Entropy of a five-state model with exclusions up to second neighbours on the square lattice

Each site of the infinite square lattice is in one of the states a, b, c, d, e. Horizontal, vertical and diagonal neighbours must form one of the pairs aa, ab, ac, ad, bc, bd, ce, in either order. All allowed configurations have weight 1. Bound κ = lim Z^(1/N), where Z sums these weights on a rectangle of N sites with free boundaries. The entropy per site is ln κ.

Bounds are rounded outwards (lower ones down, upper ones up), and the gaps between them come from the printed numbers.

Let λₙ and μₙ be the growth factors of Z per row on an open strip and on a cylinder, with rows of n sites. Building Z column by column instead uses a matrix S that is symmetric, because the weights are mirror symmetric. Rayleigh's principle for S, with half of a strip as trial vector, gives κ^(n−m) ≥ λₙ/λₘ for odd m < n, and tr Sⁿ gives κⁿ ≤ μₙ for even n (Calkin–Wilf).

Each growth factor is the top eigenvalue of a transfer matrix T. Rows equivalent under spatial symmetry form one class, as do those joined by a slash, which continue alike. Entry (i, j) sums the weights of all rows of class j that can follow one of class i. Rows that are forbidden, or that nothing can follow, are left out.

Strip of 1, on a, b, c, d, e: T = [1 1 1 1 0; 1 0 1 1 0; 1 1 0 0 1; 1 1 0 0 0; 0 0 1 0 0] maps (55, 41, 36, 32, 12) to (164, 123, 108, 96, 36), so 164/55 ≤ λ₁ ≤ 36/12. Numerically, λ₁ ≈ 2.9924.
Strip of 2, on aa, ab, ac/ad, bc/bd: T = [1 2 4 4; 1 0 4 0; 1 2 0 0; 1 0 0 0] has the characteristic factor x³ − 3x² − 12x + 16, so λ₂ ≈ 4.8045. Closing it changes nothing, so μ₂ = λ₂.
Strip of 3, on aaa, aab, aac/aad, aba/bab, abc/abd, aca/ada/cac/cad/dad, acb/adb, bac/bad, bcb/bdb/cbc/cbd/dbd: T = [1 2 4 2 4 6 4 4 6; 1 1 4 0 0 6 2 2 0; 1 2 2 2 2 0 0 2 0; 1 0 4 0 0 6 0 0 0; 1 0 2 0 0 0 0 0 0; 1 2 0 2 0 0 0 0 0; 1 1 0 0 0 0 0 0 0; 1 1 2 0 0 0 0 2 0; 1 0 0 0 0 0 0 0 0] maps (51, 32, 26, 24, 10, 16, 8, 16, 5) to (529, 331, 267, 251, 103, 163, 83, 167, 51), so 163/16 ≤ λ₃ ≤ 251/24. Numerically, λ₃ ≈ 10.330.
Cylinder of 3, on aaa, aab, aac/aad, abc/abd: T = [1 3 6 12; 1 0 6 0; 1 3 0 0; 1 0 0 0] maps (26, 13, 10, 4) to (173, 86, 65, 26), so 65/10 ≤ μ₃ ≤ 173/26. Numerically, μ₃ ≈ 6.5827.
Cylinder of 4, on aaaa, aaab, aaac/aaad, aabc/aabd, abab, abac/abad, abcb/abdb, acac/acad/adad, acbc/acbd/adbd, bcbc/bcbd/bdbd: T = [1 4 8 16 2 8 8 8 16 8; 1 1 8 4 0 2 0 8 4 0; 1 4 2 4 2 2 2 0 0 0; 1 1 2 2 0 0 0 0 0 0; 1 0 8 0 0 0 0 8 0 0; 1 1 2 0 0 2 0 0 0 0; 1 0 2 0 0 0 0 0 0 0; 1 4 0 0 2 0 0 0 0 0; 1 1 0 0 0 0 0 0 0 0; 1 0 0 0 0 0 0 0 0 0] maps (187, 93, 69, 31, 71, 31, 21, 45, 18, 12) to (2909, 1450, 1067, 480, 1099, 480, 325, 701, 280, 187), so 1067/69 ≤ μ₄ ≤ 1450/93. Numerically, μ₄ ≈ 15.528.

Each eigenvalue lies between a Rayleigh quotient and the largest ratio (Tv)ᵢ/vᵢ of a positive vector (Collatz–Wielandt), and what follows uses those enclosures unrounded, or the exact values. The table takes the best m, and gives the least gap so far in ln κ over the entropy, Δ ≈ 0.67 per site. The time at n = 5 includes finding μ₅.
n | m | κ ≥ | κ ≤ | gap/Δ | time
2 | 1 | 1.6055 | 2.1920 | 46% | <0.01 s
3 | 1 | 1.8579 | – | 25% | <0.01 s
4 | 3 | 1.8637 | 1.9851 | 9.4% | 0.01 s
5 | 3 | 1.9336 | – | 3.9% | 0.03 s
6 | 3 | 1.9318 | 1.9612 | 2.1% | 0.3 s
7 | 5 | 1.9492 | – | 0.92% | 0.4 s
8 | 5 | 1.9484 | 1.9567 | 0.57% | 10 s

Parity matters here: λ₃/λ₂ = 2.150 exceeds κ and μ₃^(1/3) = 1.874 is below κ. The trial vector may also weight the states a, b, c, d, e along each side of the strip: (2, 1, 1, 1, 0) lifts √(λ₃/λ₁) from 1.8579 to 1.9487, and (4, 2, 0, 3, 3) lifts √(λ₅/λ₃) from 1.9336 to 1.9550.

Altogether 1.9550 ≤ κ ≤ 1.9567, so 0.67039 ≤ ln κ ≤ 0.67126. With activities exp(∓0.2) for state a, μ₈ gives κ ≤ 1.6994 and κ ≤ 2.2589. By convexity, with κ ≥ 1.9550, its share ρ of the sites obeys 0.700 ≤ ρ ≤ 0.723.